Choosing moments to bound the energy of a C₁₂H₁₂ non-Kekulé diradical with one pentagon in the Hubbard model

The molecule is C₁₂H₁₂, with the SMILES [CH2]C=C(C=C)C1=CC(=C)C([CH2])=C1. Its 12 carbons, numbered in that order, have one π orbital each, and the 12 bonds are 1–2–3–4–5, 6–7–8–9, 10–11, 3–6, 6–12, 8–10 and 10–12. The Hamiltonian is H = −t Σ hᵢⱼ + U Σ nᵢ↑nᵢ↓, where hᵢⱼ = Σσ (c†ᵢσ cⱼσ + h.c.) hops along a bond. Here t = 1 and U = 3, so energies are in units of t.

E₀ is the lowest energy of this finite lattice model with 12 π electrons. Which of 10 families of constraints raise a lower bound on it most cheaply?

Bounds are rounded outwards (lower ones down, upper ones up), and in the table of candidates, shares between 1.5% and 2% are rounded down. Unless stated otherwise, gaps and percentages come from the printed numbers.

The Hückel levels are −2.348, −1.845, −1 (three times), 0 (twice), 0.593, 1, 1.447, 2 and 2.154, so 12 free electrons leave an open shell, with two in the two orbitals at 0, at a total of −14.39. With the interaction, the best determinant found, with Sᶻ = 1, gives E₀ ≤ −6.704, and a Lanczos vector of spin 1 over 853,776 determinants gives E₀ ≤ −7.898. Their difference, 1.194, serves as the correlation energy.

A ground state makes the matrix ⟨A†B⟩ positive semidefinite for A, B in any list of operators, and has ⟨A†(Σnᵢ − 12)⟩ = 0, so the least ⟨H⟩ under these conditions is a lower bound. The first list has 1, cᵢσ, nᵢ, nᵢ↑nᵢ↓, cᵢ↑cᵢ↓, the spins Sᵢ and their adjoints. Averaging over spin rotations and the four permutations of the atoms that preserve H leaves 219 unknown moments, and the bound is −14.368. No state has the optimal moments found. They make atom 8 empty, single and double with probabilities p₀ = 0.000, p₁ = 1.000 and p₂ = 0.000, for which Cauchy–Schwarz limits √(⟨h₇₈⟩² + ⟨h₈₉⟩² + ⟨h₈,₁₀⟩²) to √(8p₁)(√p₀ + √p₂) = 0.00, yet they have √(1.070² + 1.495² + 0.684²) = 1.96.

At atom 3 the equations of motion are
  [c₃↑, H] = −c₂↑ − c₄↑ − c₆↑ + 3n₃↓c₃↑,
  [n₃↓c₃↑, H] = 3n₃↓c₃↑ − (n₃↓c₂↑ − S⁻₃c₂↓ + c†₂↓c₃↑c₃↓) − (n₃↓c₄↑ − S⁻₃c₄↓ + c†₄↓c₃↑c₃↓) − (n₃↓c₆↑ − S⁻₃c₆↓ + c†₆↓c₃↑c₃↓).
They suggest some of these 10 candidates, each taken together with adjoints, spin-rotated images and i ↔ j:
- Hubbard operators: nᵢ↓cᵢ↑ on the 12 atoms
- spin-flip hops: c†ᵢ↑cⱼ↓ on the 12 bonds
- singlet pairs: cᵢ↑cⱼ↓ − cᵢ↓cⱼ↑ on the 12 bonds
- spin-dressed electrons: Sᶻᵢcⱼ↑ + S⁻ᵢcⱼ↓ on the 12 bonds
- pair-dressed holes: c†ⱼ↓cᵢ↑cᵢ↓ on the 12 bonds
- assisted hops: Σσ (nᵢ,−σ − ½)c†ᵢσ cⱼσ on the 12 bonds
- spin-dressed Hubbard operators: Sᶻᵢ(nⱼ↓ − ½)cⱼ↑ + S⁻ᵢ(nⱼ↑ − ½)cⱼ↓ on the 12 bonds
- distant pair dressings: c†ₖ↓cᵢ↑cᵢ↓ on the 16 pairs i, k two bonds apart
- two-site density matrices: ρ ⪰ 0 on the 12 bonds
- three-site density matrices: ρ ⪰ 0 on the 16 connected triples

Each round tries every candidate left. The table gives the share of the remaining gap that it closes, and in brackets the moments that it adds. Of those that close at least 2% and a third of the round's largest share, the best per added moment is kept. A row ends when its family is kept. We stop after six rounds. Figures for sets whose bounds aren't printed use unrounded values.

candidate | round 1 | round 2 | round 3 | round 4 | round 5 | round 6
Hubbard operators | 84% (85) | 74% (65)
spin-flip hops | 2% (119) | 20% (106) | 0.2% (106) | 11% (90)
singlet pairs | 50% (92) | 29% (79) | 0% (79) | 0% (79) | 4% (70) | 0.2% (70)
spin-dressed electrons | 0% (216) | 44% (196) | 55% (290)
pair-dressed holes | 51% (202) | 22% (189) | 9% (283) | 6% (434) | 10% (416) | 7% (576)
assisted hops | 45% (451) | 26% (431) | 0% (422) | 0% (422) | 1% (404) | 0.1% (388)
spin-dressed Hubbard operators | 0% (248) | 13% (228) | 23% (290) | 26% (402) | 20% (402)
distant pair dressings | 0.4% (305) | 6% (305) | 3% (412) | 1.6% (621) | 3% (621) | 4% (804)
two-site density matrices | 38% (20)
three-site density matrices | 70% (605) | 52% (585) | 24% (560) | 28% (469) | 20% (451) | 22% (392)

round | added | moments | largest block | seconds for the kept set | E₀ ≥ | gap/correlation energy
1 | two-site density matrices | 239 | 14 | 0.3 | −11.895 | 335%
2 | Hubbard operators | 304 | 14 | 0.2 | −8.954 | 88%
3 | spin-dressed electrons | 594 | 27 | 0.7 | −8.373 | 40%
4 | spin-flip hops | 684 | 27 | 0.9 | −8.323 | 36%
5 | spin-dressed Hubbard operators | 1086 | 40 | 1.9 | −8.240 | 29%
6 | three-site density matrices | 1478 | 40 | 4.9 | −8.166 | 22%

The spin-dressed electrons work together with the two-site density matrices: they raise the bound by under 0.001 in round 1, but by 1.777 in round 2. Once the Hubbard operators are in, the gain from three-site density matrices falls from 2.078 to 0.249. Leaving one family out of the final set multiplies its gap by 1.00 (two-site density matrices), 2.5 (Hubbard operators), 2.3 (spin-dressed electrons), 1.00 (spin-flip hops), 1.27 (spin-dressed Hubbard operators) and 1.28 (three-site density matrices).

Here are some uncertified moments of the optima found, beside the symmetry-averaged trial state's. Some spin correlations are left out.

moment | round 1 | round 2 | round 6 | trial state
⟨n₁⟩ | 0.999 | 1.001 | 0.999 | 0.999
⟨n₂⟩ | 1.000 | 0.998 | 0.999 | 0.999
⟨n₃⟩ | 0.995 | 0.995 | 0.996 | 0.996
⟨n₆⟩ | 1.003 | 1.004 | 1.006 | 1.006
⟨n₇⟩ | 1.004 | 1.004 | 1.012 | 1.013
⟨n₁↑n₁↓⟩ | 0.067 | 0.080 | 0.092 | 0.096
⟨n₂↑n₂↓⟩ | 0.067 | 0.120 | 0.130 | 0.131
⟨n₃↑n₃↓⟩ | 0.050 | 0.117 | 0.144 | 0.142
⟨n₆↑n₆↓⟩ | 0.056 | 0.134 | 0.153 | 0.160
⟨n₇↑n₇↓⟩ | 0.056 | 0.095 | 0.123 | 0.126
⟨h₁₂⟩ | 1.361 | 1.373 | 1.343 | 1.388
⟨h₂₃⟩ | 1.209 | 0.951 | 0.927 | 0.868
⟨h₃₆⟩ | 0.913 | 0.862 | 0.915 | 0.873
⟨h₆₇⟩ | 1.116 | 1.017 | 0.988 | 0.987
⟨h₇₈⟩ | 1.150 | 0.982 | 0.978 | 0.908
⟨S₁·S₂⟩ | – | – | −0.433 | −0.456
⟨S₂·S₃⟩ | – | – | −0.214 | −0.177
⟨S₃·S₆⟩ | – | – | −0.194 | −0.170
⟨S₆·S₇⟩ | – | – | −0.230 | −0.225

The mean occupations per one-electron orbital, each rounded on its own, are:

level | round 1 | round 2 | round 6 | trial state
−2.348 | 1.986 | 1.950 | 1.931 | 1.914
−1.845 | 1.962 | 1.925 | 1.905 | 1.884
−1.000 | 1.989 | 1.792 | 1.794 | 1.796
0.000 | 0.982 | 0.978 | 0.988 | 1.001
0.593 | 0.012 | 0.373 | 0.297 | 0.263
1.000 | 0.00009 | 0.199 | 0.211 | 0.203
1.447 | 0.068 | 0.108 | 0.128 | 0.145
2.000 | 0.028 | 0.061 | 0.092 | 0.111
2.154 | 0.015 | 0.054 | 0.078 | 0.092

With the multipliers checked in interval arithmetic, the families kept give −8.166 ≤ E₀ ≤ −7.898. For other values of U, here is the bracket with the first list and Hubbard operators, and the share of it that one more family closes.

U | 1 | 2 | 4 | 8 | 16
E₀ ≤ | −11.756 | −9.599 | −6.592 | −3.773 | −1.965
E₀ ≥ | −12.135 | −10.356 | −7.837 | −5.072 | −2.849
spin-flip hops | 0% | 0% | 0% | 0% | 0%
singlet pairs | 0% | 0% | 0% | 0% | 0%
spin-dressed electrons | 58% | 56% | 55% | 59% | 64%
pair-dressed holes | 11% | 9% | 7% | 5% | 2%
assisted hops | 0% | 0% | 0% | 0% | 0%
spin-dressed Hubbard operators | 14% | 18% | 26% | 48% | 64%
distant pair dressings | 11% | 6% | 2% | 1% | 0.1%
two-site density matrices | 0% | 0% | 0% | 0% | 0%
three-site density matrices | 18% | 21% | 26% | 32% | 37%